Delsarte–Yudin bounds for 33 particles on the sphere S⁶ with the attractive–repulsive power law r⁴ − 2r³

N = 33 classical particles lie on the unit sphere in ℝ⁷, and r is the chord between two. The energy E sums r⁴ − 2r³ over all 528 pairs, and E₀ is its minimum. Particles may coincide.

Bounds, including those on the energy's second difference in N, are rounded outwards (lower ones down, upper ones up). Gaps and the slack on the trial come from the printed bounds.

Write r⁴ − 2r³ as f(t), with t = x·y = 1 − r²/2. The zonal polynomials of S⁶ are P₁ = t, P₂ = (7t² − 1)/6, P₃ = (3t³ − t)/2, P₄ = (33t⁴ − 18t² + 1)/16, P₅ = (143t⁵ − 110t³ + 15t)/48, … By the addition theorem, each structure factor S_k = 1 + (2/33) Σ_pairs P_k(t) is a sum of squares. For h = Σ c_k P_k,
E = 544.5 c₀ − 16.5 h(1) + Σ_pairs (f − h) + 16.5 Σ_(k≥1) c_k S_k,
so E₀ ≥ 544.5 c₀ − 16.5 h(1) if h ≤ f and c₁, c₂, … ≥ 0. Numerically f = −1.40 + 0.354 P₁ + 1.53 P₂ − 0.285 P₃ − 0.0961 P₄ − 0.0434 P₅ − 0.0229 P₆ + … The negative P₃ term rules out h = f.

Linear programs find h, and interval arithmetic proves h ≤ f. The dual optimum (uncertified) gives a particle w partners at each contact point t, and its first negative S_k shows the least degree worth trying next.
degree | t (w) with w ≥ 0.01 | f(t) | lower bound | next S_k ≤ −0.002 (k ≤ 14) | seconds
1 | −0.031 (32) | −1.67 | −881.9 | S₂ = −4.3 | 0.06
2 | −0.143 (28.9), 1 (3.1) | −1.687, 0 | −803.684 | – | 0.07

The best of 300 descents puts the particles on 8 sites, to within r = 0.02: 1 site holding 5 and 7 sites holding 4. Pairs of sites lie at t = −0.144 (×21), −0.140 (×7). Its S_k start 0.036, 0.029, 6.1, 5.3, 3.1, 3.8. Its verified energy gives −803.684 ≤ E₀ ≤ −802.948. Random positions average −737.05, so the correlation energy (the amount that the upper bound saves) is 65.90. Relative to the correlation energy, the gap is 120% at degree 1 and 1.1% at 2.

A short certificate is exactly
h = −1.4761 + 0.315 P₁ + 1.161 P₂,
with h ≤ f proved on 17 subintervals. It has h(1) = −0.0001 against f(1) = 0, so E₀ ≥ −803.735. Its slack on the trial is 0.787. From unrounded values, the S_k supply 93.3% of that, including S₁ (23.6%) and S₂ (69.7%). The table shares out the rest, assigning the trial's pairs to the nearest local minimum of f − h.
t | P₁, P₂ | f | h | pairs | share of slack
−0.143 | −0.143, −0.143 | −1.6869 | −1.6869 | 476 | 6.0%
1 | 1, 1 | 0 | −0.0001 | 52 | 0.7%

The same h gives E₀ ≥ −0.73805N² + 0.00005N for every N.
N | lower | trial's sites × occupancy | upper
31 | −709.265 | 7×4 + 1×3 | −708.486
32 | −755.7616 | 8×4 | −755.7135
33 | −803.735 | 1×5 + 7×4 | −802.948
34 | −853.19 | 2×5 + 6×4 | −851.87
35 | −904.11 | 3×5 + 5×4 | −902.47
With the best bounds for 33, this puts E₀(34) − 2E₀(33) + E₀(32) between −3.1 and −0.2.

Must particles come close? If all pairs have r ≥ r₀, h ≤ f is only needed there, and degree 14 gives E ≥ −803.502 for r₀ = 0.05, E ≥ −802.998 for r₀ = 0.1 and E ≥ −801.26 for r₀ = 0.2. The last exceeds the upper bound, so every ground state has a pair with r < 0.2.